Freezing one spin at a time: a lower bound for a complete bipartite graph of 2 and 5 sites in the Hubbard model

The seven sites have one orbital each, and the 10 bonds are 2–3, 1–3, 1–4, 1–5, 1–6, 1–7, 2–4, 2–5, 2–6 and 2–7. The Hamiltonian is H = −t Σ hᵢⱼ + U Σ nᵢ↑nᵢ↓, where hᵢⱼ = Σσ (c†ᵢσ cⱼσ + h.c.) hops along a bond. Here t = 1 and U = 2, so energies are in units of t.

We bound E₀, the lowest energy of this finite lattice model with four electrons, from below using only 7×7 matrices.

Bounds are rounded outwards (lower ones down, upper ones up, after a tiny safety margin that can shift even round values), unless marked “about”. Gaps and percentages come from the printed numbers.

The one-electron levels are ±3.162 and 0 (five times), so four free electrons leave an open shell, with two in the five orbitals at 0. Minimizing the one-body part and the interaction separately gives about −6.32. From above, the best determinant found, with Sᶻ = 1, gives −5.651 and a Lanczos vector of spin 0 over 441 determinants gives E₀ ≤ −5.773, a correlation energy of 0.122.

Every multiplet has a state with two electrons of each spin. Write H = H↑ + H↓, where H↑ has the up spins' one-body terms and half of the interaction. The down electrons don't move in H↑ (a Falicov–Kimball model), so its minimum is found by freezing them on two sites, raising those by 1, and filling the lowest two levels. H↓ has the same minimum. There are 21 patterns, in 3 symmetry classes, and all were bounded in interval arithmetic in <0.01 s. A bond is cut if just one of its ends holds a frozen electron.

frozen on | equivalent patterns | bonds cut | moving electrons there | energy ≥
{3, 4} | 10 | 4 | not unique | −3.0001
{1, 3} | 10 | 5 | not unique | −2.8740
{1, 2} | 1 | 10 | not unique | −2.7016

With {3, 4} frozen, the filled levels are −3 and 0, and the next is 0.000. No pattern cuts fewer than its four bonds. Before rounding, the filled levels add up to the table's first energy, so E₀ ≥ 2×(−3.0001) = −6.0002. That closes 58% of the distance from −6.32 to the upper bound and leaves 186% of the correlation energy.

Nothing yet makes the frozen and the moving electrons share one density, as the two spins do at Sᶻ = 0 in any multiplet. Adding Σ wᵢ(nᵢ↑ − nᵢ↓) to H↑ and subtracting it from H↓ leaves H unchanged, and keeps the halves mirror images. A moving electron now pays wᵢ and a frozen one −wᵢ. The table gives mean densities per spin and site for the pattern above, each rounded on its own, and tuned values of w, with w₁ = 0.

equivalent sites | frozen | trial state | w
1, 2 | 0 | 0.25 | 0
3, 4, 5, 6, 7 | 2/5 | 0.30 | −0.12

lowest patterns now | bonds cut | filled levels' sum ≥ | Σw over the pattern | energy ≥
{3, 4} | 4 | −3.1780 | −0.24 | −2.9380
{1, 3} | 5 | −3.0569 | −0.12 | −2.9369
{1, 2} | 10 | −2.8915 | 0 | −2.8915

So E₀ ≥ 2×(−2.9380) = −5.8760, and the gap shrinks by 55%, to 84% of the correlation energy. For other U and electron numbers N the same steps give:

U | N | a lowest pattern at w = 0 | bonds cut | E₀ ≥ | with tuned w | E₀ ≤ (determinant)
−4 | 4 | {1, 2} | 10 | −12.634 | −12.177 | −11.659
0.5 | 4 | {3, 4} | 4 | −6.230 | −6.202 | −6.142
4 | 4 | {3, 4} | 4 | −5.785 | −5.579 | −5.120
8 | 4 | {3, 4} | 4 | −5.527 | −5.235 | −4.408
16 | 4 | {3, 4} | 4 | −5.290 | −4.932 | −3.812
2 | 2 | {3} | 2 | −6.168 | −6.047 | −5.980
2 | 6 | {3, 4, 5} | 6 | −5.820 | −5.635 | −5.248
2 | 8 | {1, 2, 3, 4} | 6 | −3.820 | −3.635 | −3.248
2 | 10 | {1, 2, 3, 4, 5} | 4 | −0.001 | 0.124 | 0.349